Is there a gap in a qubit chain with the move 1011 ↔ 1101?

Each site of an infinite chain has the states |0⟩, |1⟩, and H = Σhᵢ, where hᵢ acts on 4 consecutive sites as P₁, the projector on
P₁: 2|1011⟩ − |1101⟩
Bound Δ, the infimum of the positive spectrum over all finite defects and domain walls between zero-energy states.

All bounds are rounded outwards (lower ones down, upper ones up). The percentage width comes from the printed bounds, as does the percentage after “at least”, which is rounded down.

The moves conserve the count N(1). Up to period 3, the repeating patterns on which no term acts are 0, 1, 01 and 001.

Upper bounds. H maps a finite defect in such patterns only to other shapes and positions of it, and any positive level among these is at least Δ (z is the Bloch phase per step, tried at ±1). A search of hundreds of defects for low levels gave these examples:
- …000 1011 000… and …000 1101 000… form a closed class, which stays in place. On it 5H = [[4,−2], [−2,1]]. Here there is 1 zero mode, and the next level is 1.
- …000 10111 000…, …000 11011 000… and …000 11101 000… form a closed class, which stays in place. On it 5H = [[4,−2,0], [−2,5,−2], [0,−2,1]]. Here there is 1 zero mode, and the next level is 3/5.
- …111 0 111… only hops, in steps of 1. On it 5H = 5 − 2z − 2z⁻¹. At z = 1 this is 1/5.

On 5 sites, h₁+h₂ splits the strings on which it acts into connected classes:
01011 01101 (and 1 more with this spectrum): [[4,−2], [−2,1]]/5, eigenvalues 0, 1
10111 11011 11101: [[4,−2,0], [−2,5,−2], [0,−2,1]]/5, eigenvalues 0, 3/5, 7/5

On 7 sites, h₁+h₂+h₃+h₄ has these classes:
0001011 0001101 (and 5 more with this spectrum): [[4,−2], [−2,1]]/5, eigenvalues 0, 1
0010111 0011011 0011101 (and 4 more with this spectrum): [[4,−2,0], [−2,5,−2], [0,−2,1]]/5, eigenvalues 0, 3/5, 7/5
0101111 0110111 0111011 0111101 (and 1 more with this spectrum): [[4,−2,0,0], [−2,5,−2,0], [0,−2,5,−2], [0,0,−2,1]]/5, characteristic polynomial x(x − 1)(25x² − 50x + 17), eigenvalues 0, (5 − 2√2)/5, 1, (5 + 2√2)/5
1010111 1011011 1011101 1101011 1101101 1110101: [[4,−2,0,0,0,0], [−2,9,−2,−2,0,0], [0,−2,5,0,−2,0], [0,−2,0,5,−2,0], [0,0,−2,−2,6,−2], [0,0,0,0,−2,1]]/5, characteristic polynomial x(x − 1)(25x² − 50x + 17)(25x² − 75x + 42), eigenvalues 0, (5 − 2√2)/5, (15 − √57)/10, 1, (5 + 2√2)/5, …
1011111 1101111 1110111 1111011 1111101: [[4,−2,0,0,0], [−2,5,−2,0,0], [0,−2,5,−2,0], [0,0,−2,5,−2], [0,0,0,−2,1]]/5, characteristic polynomial x(25x² − 40x + 11)(25x² − 60x + 31), eigenvalues 0, (4 − √5)/5, (6 − √5)/5, (4 + √5)/5, (6 + √5)/5

A short certificate, checked exactly, is M = 0.15{h₁,h₂} + 0.5{h₂,h₃} + 0.35{h₃,h₄} + 0.5{h₁,h₃} + 0.5{h₂,h₄} + {h₁,h₄} + 0.14h₁ + 0.25h₂ + 0.29h₃ + 0.18h₄ ≥ 0, with h² = h. The anticommutators have total weight 1 at each distance up to 3, as in H², and farther terms commute and have products ≥ 0. So the translates of M add up to at most H² − 0.14H, and Δ ≥ 0.14.

Lower bounds. Let εₘ be the least nonzero level of m consecutive terms with open ends. Terms more than 3 apart commute, so their products are ≥ 0, and ‖h‖ ≤ 1. Squaring the block and adding its translates, as Knabe did, then gives Δ ≥ (mεₘ − 3²)/(m − 3), which no length below makes positive. More flexibly, a semidefinite program makes Σᵢⱼhᵢhⱼ/(m − |i − j|) − γΣhᵢ/m + Y⊗1 − 1⊗Y ≥ 0 on the block, where Y acts on the excited states of m − 1 terms, within each class of strings that they connect. Over all translates Y cancels and only distant products are missing, so H² ≥ γH and Δ ≥ γ.
m | largest matrix | εₘ ≥ | in the class of | unknowns in Y | γ | seconds
4 | 6 | 0.3527 | 1011111 | 18 | 0.199999 | 0.09
5 | 10 | 0.3071 | 10111111 | – | not run | 0.03
6 | 15 | 0.2792 | 101111111 | – | not run | 0.04
7 | 21 | 0.2608 | 1011111111 | – | not run | 0.07
8 | 35 | 0.2482 | 10111111111 | – | not run | 0.1
9 | 56 | 0.2391 | 101111111111 | – | not run | 0.2

What mattered at m = 4. Each version of that inequality is limited by a worst block state (uncertified), whose products at distance 0, 1, … add up to about the best γ, in units of its energy. With Y = 0 it has 19, 41, 9, 31% of its energy on successive terms, whereas Y forces equal shares.
version | products by distance | γ
Y = 0 | 1.0000, −0.3455, −0.6043, ≈0 | 0.0502
full | 1.000, −0.335, −0.465, ≈0 | 0.199999

So 0.199999 ≤ Δ ≤ 1/5, a width of under 0.001% of the upper bound. The level ε₉ exceeds Δ by at least 19%.